Effective mass along ∇x from the ground state's density, in a hexagonal lattice with plane group p3m1

In the infinite continuum, H = −∇² + (∇²√ρ)/√ρ has ground state √ρ, where

ρ = 1 + 0.35 C₁
C₁ = sin x − sin y − sin(x − y)

The coordinates are the phases of the reciprocal basis vectors, in which ∇² = ∂x² + ∂x∂y + ∂y². For small k along ∇x the lowest band is φ|k|². Bound φ = m/m*, which is also a mean-field condensate's superfluid fraction at this density.

Bounds are rounded outwards (lower ones down, upper ones up). Percentages come from the printed numbers.

For periodic u, the state √ρ exp(iκ(x + u)) has energy κ²J, where J = ⟨ρ|∇(x + u)|²⟩ is a mean over the cell. The best u is exact to order κ², so φ = min J. Subdividing the cell proves 0.09 ≤ ρ ≤ 1.91, so φ ≥ 0.09. By Cauchy–Schwarz, any conserved current also gives a lower bound. A uniform one gives φ ≥ 1/⟨1/ρ⟩ ≥ 0.70. At fixed x, ρ averages to 1 + 0.35 sin x, so the best u(x) gives the harmonic mean of that, φ ≤ 0.94.

Any u has a residual r = ∇·ρ∇(x + u), and correcting it would lower J by exactly ⟨r (−∇·ρ∇)⁻¹ r⟩. Replacing ρ there by its extremes puts the minimum between J − R/0.09 and J − R/1.91, where R = ⟨r (−∇²)⁻¹ r⟩. These seven waves are needed, with −∇²f = tf:

wave | t | mean square
f₁ = cos x | 1 | 1/2
f₂ = cos y + cos(x − y) | 1 | 1
f₃ = sin x | 1 | 1/2
f₄ = sin y + sin(x − y) | 1 | 1
f₅ = sin(2x − y) + sin(x + y) | 3 | 1
f₆ = sin 2x | 4 | 1/2
f₇ = sin 2y + sin(2x − 2y) | 4 | 1

∇x·∇C₁ = f₁ − 0.5 f₂. So u = 0 has r = 0.35 f₁ − 0.175 f₂ and R = 0.35²×(1/2)/1 + 0.175²×1/1 ≈ 0.09188, giving −0.03 ≤ φ ≤ 0.96, which gains nothing from below. Next vary u in f₁ and f₂.

−∇·(C₁∇f₁) = (1/4) f₄ − (3/4) f₅ + f₆
−∇·(C₁∇f₂) = −(1/2) f₃ + (1/4) f₄ + (3/4) f₅ − f₇

With coefficients c₁ and c₂, J = 1 − 0.35 c₁ + 0.35 c₂ + 0.5 c₁² + c₂². Near its minimum, u = 0.35 f₁ − 0.17 f₂ has J ≈ 0.908 and
r = −0.005 f₂ − 0.02975 f₃ − 0.01575 f₄ + 0.1365 f₅ − 0.1225 f₆ − 0.0595 f₇.
Then R ≈ 0.00969 (its largest parts being 64% from f₅, 19% from f₆ and 9.1% from f₇), so 0.80 ≤ φ ≤ 0.91. The best u has the symmetry of ∇x·∇ρ, and all such waves up to a cutoff give:

symmetrized waves in u | J ≤ | φ ≥ | φ ≤ | width/(1 − φ) | time
4 with t ≤ 1 | 0.908 | 0.803 | 0.903 | 94% | 0.9 ms
11 with t ≤ 4 | 0.897 | 0.878 | 0.896 | 17% | 0.6 ms
30 with t ≤ 13 | 0.8936 | 0.8922 | 0.8935 | 1.2% | 0.9 ms
69 with t ≤ 36 | 0.893312 | 0.893238 | 0.893308 | 0.066% | 1 ms
155 with t ≤ 79 | 0.8932950 | 0.8932936 | 0.8932949 | 0.0012% | 3 ms

So 1.1194511 ≤ m*/m ≤ 1.1194528. Second order in ρ − 1 gives 1 − 0.09188, which is provably too high, by about 14% of 1 − φ.

Changing the modulation gives:

ρ | second order | certified φ
1 + 0.175 C₁ | 0.977 | [0.976, 0.977]